The order of the levels of a Coulomb, logarithmic and linear potential for charmonium

In the continuum in three dimensions, H = −0.625∇² + V(r), in GeV and GeV⁻¹, for two quarks of mass 1.6, with V(r) = −0.25/r + 0.2 ln r + 0.1r. A level's label starts with its number of radial nodes plus one. In what order do the lowest levels come, and how short a proof does each step have?

Bounds are rounded outwards (lower ones down, upper ones up), and each staircase's heights away from the curve that it bounds, sometimes with an extra margin. Gaps between levels come from the printed numbers.

At a fixed energy ε, w = √r times the radial function obeys w″ = Qw in the variable ln r, with Q = (ℓ + ½)² + 1.6r²(V − ε). By Sturm's theorem its zeros count the sector's levels below ε, and raising Q can only remove zeros. So a staircase above Q can prove that one level is below ε, and a staircase below Q that the next is above. The table lists consecutive levels from a validated integration, with the running number of states, not counting spin. It then gives the uncertified kinetic energy, the gap to the next level, between the middles of their intervals and relative to the lower one's kinetic energy, a separating ε, and the fewest steps found for the two staircases, with at most 60 each and round radii.

level | E between | states | ⟨T⟩ | gap | ε | steps
1s | 0.4440 and 0.4441 | 1 | 0.285 | 122% | 0.69 | 5 + 4
1p | 0.7904 and 0.7905 | 4 | 0.312 | 47% | 0.86 | 10 + 13
2s | 0.9377 and 0.9378 | 5 | 0.358 | 26% | 1 | 20 + 11
1d | 1.0309 and 1.0310 | 10 | 0.355 | 36% | 1.1 | 9 + 14
2p | 1.1597 and 1.1598 | 13 | 0.394 | 18% | 1.21 | 21 + 16
1f | 1.2294 and 1.2295 | 20 | 0.398 | 14% | 1.25 | 21 + 54
3s | 1.2833 and 1.2834 | 21 | 0.435 | 14% | 1.33 | 38 + 55
2d | 1.3453 and 1.3454 | 26 | 0.434 | 14% | 1.39 | 20 + 21
1g | 1.4040 and 1.4041 | 35 | 0.441 | – | – | –

Two of these pairs of staircases are written out below. On a step of height ±k², let a be k times its length in ln r. Then y = w′/w becomes k(y + k tanh a)/(k + y tanh a) for +k², and k(y − k tan a)/(k + y tan a) for −k². A finite first step starts w at y = k, and the last step adds a zero if it's entered with y < −k. A wall is an infinitely high step, which starts w at zero or ends the count. Each row gives the radius where a step ends, its height (proved in interval arithmetic), a, the new y and the zeros so far. The proof itself uses unrounded a and y.

For 1p < 0.86, Q = 2.25 − 0.4r − 1.376r² + 0.16r³ + 0.32r² ln r, and a staircase above Q must give at least one zero:
r | height | a | y | zeros
1.05 | 2.26 | – | 1.503 | 0
1.55 | 0.52 | 0.2808 | 1.083 | 0
1.95 | −0.74 | 0.1975 | 0.7275 | 0
2.35 | −1.76 | 0.2475 | 0.3445 | 0
2.8 | −2.7 | 0.2879 | −0.1338 | 0
4.3 | −3.56 | 0.8094 | −2.283 | 0
5.1 | −0.79 | 0.1517 | −3.983 | 0
6.1 | 6.46 | 0.4551 | −8.727 | 0
8.6 | 49.74 | 2.422 | 8.182 | 1
∞ | wall | – | – | 1

For 2s > 0.86, Q = 0.25 − 0.4r − 1.376r² + 0.16r³ + 0.32r² ln r, and a staircase below Q must give at most one zero:
r | height | a | y | zeros
0.145 | 0.15 | – | 0.3873 | 0
0.31 | −0.04 | 0.1520 | 0.2751 | 0
0.48 | −0.3 | 0.2395 | 0.1259 | 0
0.65 | −0.61 | 0.2368 | −0.06022 | 0
0.83 | −0.98 | 0.2420 | −0.3092 | 0
1.05 | −1.49 | 0.2870 | −0.7236 | 0
1.35 | −2.23 | 0.3753 | −1.621 | 0
1.75 | −3.26 | 0.4686 | −4.648 | 0
4.7 | −6.25 | 2.470 | −1.074 | 1
5.5 | −4.48 | 0.3327 | −2.188 | 1
6.2 | −0.46 | 0.08125 | −3.043 | 1
7.2 | 5.45 | 0.3491 | −4.017 | 1
∞ | 18.5 | – | k ≈ 4.301 | 1

For 1d < 1.1, Q = 0.01(625 − 40r − 176r² + 16r³ + 32r² ln r), and a staircase above Q must give at least one zero:
r | height | a | y | zeros
1.85 | 6.26 | – | 2.502 | 0
2.55 | 1.18 | 0.3486 | 1.618 | 0
3.2 | −1.61 | 0.2881 | 0.9011 | 0
3.8 | −3.99 | 0.3433 | 0.1611 | 0
5.6 | −5.73 | 0.9282 | −2.786 | 0
6.4 | −2.12 | 0.1944 | −4.931 | 0
7.4 | 6.83 | 0.3794 | −12.58 | 0
9.8 | 54.04 | 2.065 | 8.311 | 1
∞ | wall | – | – | 1

For 2p > 1.1, Q = 0.01(225 − 40r − 176r² + 16r³ + 32r² ln r), and a staircase below Q must give at most one zero:
r | height | a | y | zeros
0.7 | 1.1 | – | 1.049 | 0
1 | 0.2 | 0.1595 | 0.8166 | 0
1.25 | −0.6 | 0.1728 | 0.5755 | 0
1.5 | −1.5 | 0.2233 | 0.2687 | 0
1.75 | −2.5 | 0.2437 | −0.1195 | 0
2.05 | −3.7 | 0.3043 | −0.7381 | 0
2.4 | −5.1 | 0.3560 | −1.796 | 0
2.85 | −6.8 | 0.4481 | −4.559 | 0
5.9 | −11 | 2.413 | −0.7193 | 1
6.6 | −8.8 | 0.3326 | −1.903 | 1
7.3 | −4.8 | 0.2209 | −2.976 | 1
8 | 1.6 | 0.1158 | −3.883 | 1
9.2 | 10.9 | 0.4614 | −4.992 | 1
∞ | 34.2 | – | k ≈ 5.848 | 1